Onsager's bound for Ru¹⁰⁺

In atomic units and in the continuum, 34 electrons around a fixed charge 44 have H = Σ (pᵢ²/2 − 44/rᵢ) + Σ 1/rᵢⱼ, with 561 pairs. Bound the lowest energy E.

Final and intermediate bounds are rounded outwards (lower ones down, upper ones up), with their coefficients rounded in the safe direction. Gaps and percentages come from the printed numbers.

1. Bare shells. The repulsion is positive and can be dropped. The levels −968/n², with 2n² places each, fill as 2, 8, 18, 6, so E ≥ −968·(2 + 8/4 + 18/9 + 6/16) = −6171.

2. Screened shells. Let v = δ/(e^(δr) − 1). Lowering the centrifugal 1/r² to v² + δv makes −44v solvable (Eckart), with levels −(44/n − nδ/2)²/2 for all ℓ < n. Once n²δ ≥ 88 a level counts as 0, which is higher. Their filled sum is at least
S = −(44 − δ/2)² − 4(22 − δ)² − 9(44/3 − 3δ/2)² = −5808 + 616δ − 49δ²/2, if δ ≥ 11/2, which unbinds n = 4 and leaves 6 of the 34 at zero energy.
A cloud with potential Q(1/r − v) turns p²/2 − 44/r into Q/44 of the screened operator plus 1 − Q/44 of the bare one, and each is filled separately.

3. Onsager's inequality. The kernel (1 − e^(−μr))/r < 1/r is positive definite, and completing its square about a potential u(r)/r with u(0) = 0 gives Σ 1/rᵢⱼ ≥ Σ u(rᵢ)/rᵢ − ½∫(u′² + u″²/μ²)dr − 17μ. For u = Q(1 − rv) the integral term is Q²(δ + δ³/(5μ²))(15 − π²)/36, and (15 − π²)/36 < 1/7. The best μ/δ is near (2Q²/595)^(1/3). Here and below, the rows show the best Q from a scan of integers, and a few others.
Q = 17, μ = 0.99δ: E ≥ (17/44)S − (27/44)·6171 − (289/7 + 289/(35·0.99²) + 34·0.99/2)δ ≥ −6031 + 171.4δ − 9.466δ², at least −5256 for δ = 9.1.
Q = 25, μ = 1.3δ: E ≥ (25/44)S − (19/44)·6171 − (625/7 + 625/(35·1.3²) + 34·1.3/2)δ ≥ −5965 + 228.0δ − 13.93δ², at least −5033 for δ = 8.2.
Q = 34, μ = 1.6δ: E ≥ (17/22)S − (5/22)·6171 − (1156/7 + 1156/(35·1.6²) + 34·1.6/2)δ ≥ −5891 + 270.7δ − 18.94δ², at least −4924 for δ = 7.1.
Q = 38, μ = 1.7δ: E ≥ (19/22)S − (3/22)·6171 − (1444/7 + 1444/(35·1.7²) + 34·1.7/2)δ ≥ −5858 + 282.5δ − 21.16δ², at least −4916 for δ = 6.7.

4. A trial state. For this bound, take the filling 1s² 2p⁶ 2s² 3d¹⁰ 3s² 3p⁶ 4f⁶, which needn't be the atom's own. Average over determinants and drop exchange. By Newton's theorem each pair repels by at most ⟨1/r⟩ of its later member, so each subshell sees a point charge Z* and can be hydrogenic. Within a nodeless one there is a further factor 1 − C(4n, 2n)/16ⁿ, at most 5/8 for 1s, 0.73 for 2p, 0.78 for 3d and 0.81 for 4f. Some combination of hydrogenic 2p and 3p is orthogonal to the 2p already chosen, and serves as 3p with energy at most −Z*²/18; likewise for 2s and 3s.
1s²: Z* = 44 − 5/16 = 43.6875, energy −2·43.6875²/2 ≤ −1908
2p⁶: Z* = 44 − 2 − 2.5·0.73 = 40.175, energy −6·40.175²/8 ≤ −1210
2s²: Z* = 44 − 8 − 0.5 = 35.5, energy −2·35.5²/8 ≤ −315
3d¹⁰: Z* = 44 − 10 − 4.5·0.78 = 30.49, energy −10·30.49²/18 ≤ −516
3s²: Z* = 44 − 20 − 0.5 = 23.5, energy −2·23.5²/18 ≤ −61
3p⁶: Z* = 44 − 22 − 2.5 = 19.5, energy −6·19.5²/18 ≤ −126
4f⁶: Z* = 44 − 28 − 2.5·0.81 = 13.975, energy −6·13.975²/32 ≤ −36
The sum gives E ≤ −4172.

Result: −4916 ≤ E ≤ −4172. Relative to the trial state's total binding, 4172, the gaps are 47.9% (no repulsion) and 17.8% (Onsager). Screening with Q = 38 closes 62.8% of the first gap.

Uncertified slack: at Q = 38 and δ = 6.7 the true one-particle levels are 1s² −845.5, 2s² −134.0, 2p⁶ −130.9, 3s² −23.2, 3p⁶ −20.7, 3d¹⁰ −15.3, 4s² −4.3, 4p⁴ −3.4. They sum to about −3090, against (19/22)S − (3/22)·6171 ≈ −3243, so step 2 loses 153. A numerical mean field with exchange gives −4412, which is 240 below the trial bound. That leaves 351 of the gap 744 to Onsager's step and that estimate's own error.

Second case. Onsager's bound for Dy³²⁺. 34 electrons around a fixed charge 66 have H = Σ (pᵢ²/2 − 66/rᵢ) + Σ 1/rᵢⱼ, with 561 pairs.

1. Bare shells. The levels −2178/n², with 2n² places each, fill as 2, 8, 18, 6, so E ≥ −2178·(2 + 8/4 + 18/9 + 6/16) = −55539/4 ≥ −13885.

2. Screened shells. Their filled sum is at least
S = −(66 − δ/2)² − 4(33 − δ)² − 9(22 − 3δ/2)² = −13068 + 924δ − 49δ²/2, if δ ≥ 33/4, which unbinds n = 4 and leaves 6 of the 34 at zero energy.

3. One kernel for everything. The kernel w = 1/r − v has a positive Fourier transform (Mathieu's inequality), and w(0) = δ/2. So the w-energy of 34 unit charges and a central −Q, self-energies included, isn't negative: Σ 1/rᵢⱼ ≥ QΣ w(rᵢ) − (34 + Q²)δ/4.
Q = 17: E ≥ (17/66)S − (49/66)·13885 − (34/4 + 289/4)δ ≥ −13675 + 157.2δ − 6.311δ², at least −12698 for δ = 12.
Q = 22: E ≥ (1/3)S − (2/3)·13885 − (34/4 + 484/4)δ ≥ −13613 + 178.5δ − 8.167δ², at least −12638 for δ = 11.
Q = 34: E ≥ (17/33)S − (16/33)·13885 − (34/4 + 1156/4)δ ≥ −13465 + 178.5δ − 12.63δ², at least −12854 for δ = 8.3.

4. Onsager's inequality. The kernel (1 − e^(−μr))/r < 1/r is positive definite, and completing its square about a potential u(r)/r with u(0) = 0 gives Σ 1/rᵢⱼ ≥ Σ u(rᵢ)/rᵢ − ½∫(u′² + u″²/μ²)dr − 17μ. The best μ/δ is near (2Q²/595)^(1/3).
Q = 17, μ = 0.99δ: E ≥ (17/66)S − (49/66)·13885 − (289/7 + 289/(35·0.99²) + 34·0.99/2)δ ≥ −13675 + 171.4δ − 6.311δ², at least −12513 for δ = 14.
Q = 25, μ = 1.3δ: E ≥ (25/66)S − (41/66)·13885 − (625/7 + 625/(35·1.3²) + 34·1.3/2)δ ≥ −13576 + 228.0δ − 9.281δ², at least −12177 for δ = 12.
Q = 34, μ = 1.6δ: E ≥ (17/33)S − (16/33)·13885 − (1156/7 + 1156/(35·1.6²) + 34·1.6/2)δ ≥ −13465 + 270.7δ − 12.63δ², at least −12016 for δ = 11.
Q = 38, μ = 1.7δ: E ≥ (19/33)S − (14/33)·13885 − (1444/7 + 1444/(35·1.7²) + 34·1.7/2)δ ≥ −13415 + 282.5δ − 14.11δ², at least −12001 for δ = 10.

5. A trial state.
1s²: Z* = 66 − 5/16 = 65.6875, energy −2·65.6875²/2 ≤ −4314
2p⁶: Z* = 66 − 2 − 2.5·0.73 = 62.175, energy −6·62.175²/8 ≤ −2899
2s²: Z* = 66 − 8 − 0.5 = 57.5, energy −2·57.5²/8 ≤ −826
3d¹⁰: Z* = 66 − 10 − 4.5·0.78 = 52.49, energy −10·52.49²/18 ≤ −1530
3s²: Z* = 66 − 20 − 0.5 = 45.5, energy −2·45.5²/18 ≤ −230
3p⁶: Z* = 66 − 22 − 2.5 = 41.5, energy −6·41.5²/18 ≤ −574
4f⁶: Z* = 66 − 28 − 2.5·0.81 = 35.975, energy −6·35.975²/32 ≤ −242
The sum gives E ≤ −10615.

Result: −12001 ≤ E ≤ −10615. Relative to the trial state's total binding, 10615, the gaps are 30.8% (no repulsion), 19.1% (Onsager, one kernel) and 13.1% (Onsager). Screening with Q = 38 closes 57.6% of the first gap.

Uncertified slack: at Q = 38 and δ = 10 the true one-particle levels are 1s² −1995.2, 2s² −383.0, 2p⁶ −378.4, 3s² −114.0, 3p⁶ −110.2, 3d¹⁰ −102.2, 4s² −45.4, 4p⁴ −43.2. They sum to about −9202, against (19/33)S − (14/33)·13885 ≈ −9505, so step 2 loses 303. A numerical mean field with exchange gives −11090, which is 475 below the trial bound. That leaves 608 of the gap 1386 to Onsager's step and that estimate's own error.